Barta's rule for the spin-1/2 XXZ model on a square with a triangular roof

The bonds ⟨ij⟩ are 1–2, 1–4, 1–5, 2–3, 2–5, 3–4. H = Σ J [SᵢˣSⱼˣ + SᵢʸSⱼʸ + Δ SᵢᶻSⱼᶻ], in the sector whose total Sᶻ is N below its maximum. Does Barta's rule, that E₀ ≥ min Hψ/ψ for positive ψ, apply to the lowest level E₀ of the sector named? Enclose that level.
  (a) N = 2; J = 4; Δ = 0; even under the site swap (1 2)(3 4)
  (b) N = 2; J = 4; Δ = −1/2; even under the site swap (1 2)(3 4)
  (c) N = 2; J = 4 on 1–2, 3–4 and 8 elsewhere; Δ = 3; even under the site swap (1 2)(3 4)

Bounds are rounded outwards (lower ones down, upper ones up). Percentages come from the rounded numbers as printed.

(a) The amplitudes (with their weights) are ψ₁ on ↓↓↑↑↑ (1), ψ₂ on ↓↑↓↑↑ (2), ψ₃ on ↓↑↑↓↑ (2), ψ₄ on ↓↑↑↑↓ (2), ψ₅ on ↑↑↓↓↑ (1), ψ₆ on ↑↑↓↑↓ (2). The weight w counts the configurations that share an amplitude, up to a sign. H is symmetric for the squared norm Σ wψ², and ⟨H⟩ = Σ wψ(Hψ)/Σ wψ². Now
  (Hψ)₁ = 4ψ₂ + 4ψ₄
  (Hψ)₂ = 2ψ₁ + 4ψ₃ + 2ψ₅ + 2ψ₆
  (Hψ)₃ = 4ψ₂ + 2ψ₆
  (Hψ)₄ = 2ψ₁ + 2ψ₄ + 2ψ₆
  (Hψ)₅ = 4ψ₂
  (Hψ)₆ = 2ψ₂ + 2ψ₃ + 2ψ₄ + 2ψ₆
The rule needs every off-diagonal element of H to be negative or zero. Around ψ₃ → ψ₂ → ψ₆ → ψ₃ the elements are 4, 2, 2. An odd number are positive, and changing the signs of amplitudes keeps the elements' product. So they cannot all be made negative, and the rule does not apply.

For an upper bound, ψ = (−7, 8, −5, 2, −5, −1) has Hψ = (40, −46, 30, −12, 32, 8) and ⟨H⟩ = (−280 − 736 − 300 − 48 − 160 − 16)/(49 + 128 + 50 + 8 + 25 + 2) = −770/131 ≤ −5.8778. Yet (2, 3, 2, 2, 1, 3) goes to (20, 20, 18, 14, 12, 20), from which the rule would give the false E₀ ≥ 20/3.

Making every off-diagonal element negative can only lower E₀, as replacing ψ by |ψ| shows, and then the rule holds. That matrix maps (10, 12, 9, 4, 7, 6) to (−64, −82, −60, −24, −48, −38), so E₀ ≥ −48/7 ≥ −6.8572. Completing squares keeps the signs:
  ⟨ψ|H + 6|ψ⟩ = (2/3)(2ψ₂ + 3ψ₅)² + (2/3)(3ψ₁ + 2ψ₂ + 2ψ₄)² + (4/3)(2ψ₂ + 3ψ₃ + ψ₆)² + (4/3)(ψ₂ − 2ψ₄ + ψ₆)² + (10/3)(ψ₄ + 2ψ₆)² + (14/3)ψ₄² ≥ 0,
so E₀ ≥ −6.

Hence −6 ≤ E₀ ≤ −5.8778, a gap of 2.1% of the trial energy's depth below the best unsymmetrized configuration (at 0). Numerically (uncertified) E₀ ≈ −5.8875, so the lower bound has 92% of the slack.

(b) Now
  (Hψ)₁ = ψ₁ + 4ψ₂ + 4ψ₄
  (Hψ)₂ = 2ψ₁ + 2ψ₂ + 4ψ₃ + 2ψ₅ + 2ψ₆
  (Hψ)₃ = 4ψ₂ + 2ψ₆
  (Hψ)₄ = 2ψ₁ + 2ψ₄ + 2ψ₆
  (Hψ)₅ = 4ψ₂ − ψ₅
  (Hψ)₆ = 2ψ₂ + 2ψ₃ + 2ψ₄ + 3ψ₆
Around ψ₃ → ψ₂ → ψ₆ → ψ₃ the elements are 4, 2, 2, so again the rule does not apply.

For an upper bound, ψ = (6, −7, 5, −2, 7, 1) has Hψ = (−30, 34, −26, 10, −35, −5) and ⟨H⟩ = (−180 − 476 − 260 − 40 − 245 − 10)/(36 + 98 + 50 + 8 + 49 + 2) = −1211/243 ≤ −4.9835. Yet (2, 3, 2, 1, 1, 2) goes to (18, 24, 16, 10, 11, 18), from which the rule would give the false E₀ ≥ 8.

With its off-diagonal elements made negative, H maps (5, 6, 5, 2, 5, 3) to (−27, −34, −30, −12, −29, −17), so E₀ ≥ −6. Better,
  ⟨ψ|H + 5|ψ⟩ = 4(ψ₂ + ψ₅)² + (2/3)(3ψ₁ + 2ψ₂ + 2ψ₄)² + (2/5)(4ψ₂ + 5ψ₃ + 2ψ₆)² + (2/105)(7ψ₂ − 20ψ₄ + 6ψ₆)² + (2/91)(13ψ₄ + 22ψ₆)² + (40/13)ψ₆² ≥ 0,
so E₀ ≥ −5.

Hence −5 ≤ E₀ ≤ −4.9835, a gap of 0.41% of the trial energy's depth below the best unsymmetrized configuration (at −1). Numerically E₀ ≈ −4.9857, so the lower bound has 87% of the slack.

(c) Now
  (Hψ)₁ = −18ψ₁ + 8ψ₂ + 8ψ₄
  (Hψ)₂ = 4ψ₁ − 18ψ₂ + 4ψ₃ + 4ψ₅ + 4ψ₆
  (Hψ)₃ = 4ψ₂ + 6ψ₃ + 4ψ₆
  (Hψ)₄ = 4ψ₁ + 2ψ₄ + 4ψ₆
  (Hψ)₅ = 8ψ₂ + 6ψ₅
  (Hψ)₆ = 4ψ₂ + 4ψ₃ + 4ψ₄ − 10ψ₆
Around ψ₃ → ψ₂ → ψ₆ → ψ₃ the elements are 4, 4, 4, so again the rule does not apply.

For an upper bound, ψ = (10, −8, 1, −2, 2, 2) has Hψ = (−260, 204, −18, 44, −52, −56) and ⟨H⟩ = (−2600 − 3264 − 36 − 176 − 104 − 224)/(100 + 128 + 2 + 8 + 4 + 8) = −25.616. Yet (1, 1, 1, 2, 3, 1) goes to (6, 6, 14, 12, 26, 6), from which the rule would give the false E₀ ≥ 6.

With its off-diagonal elements made negative, H maps (10, 8, 2, 2, 2, 3) to (−260, −212, −32, −48, −52, −78), so E₀ ≥ −53/2 = −26.5. Better,
  ⟨ψ|H + 26|ψ⟩ = 2(ψ₂ + 4ψ₅)² + 8(ψ₁ + ψ₂ + ψ₄)² + (4/3)(−ψ₂ + 6ψ₄ + ψ₆)² + (2/21)(7ψ₂ + 12ψ₃ + 14ψ₆)² + (4/3)(−2ψ₃ + 3ψ₆)² + (944/21)ψ₃² ≥ 0,
so E₀ ≥ −26.

Hence −26 ≤ E₀ ≤ −25.616, a gap of 5.0% of the trial energy's depth below the best unsymmetrized configuration (at −18). Numerically E₀ ≈ −25.6596, so the lower bound has 89% of the slack.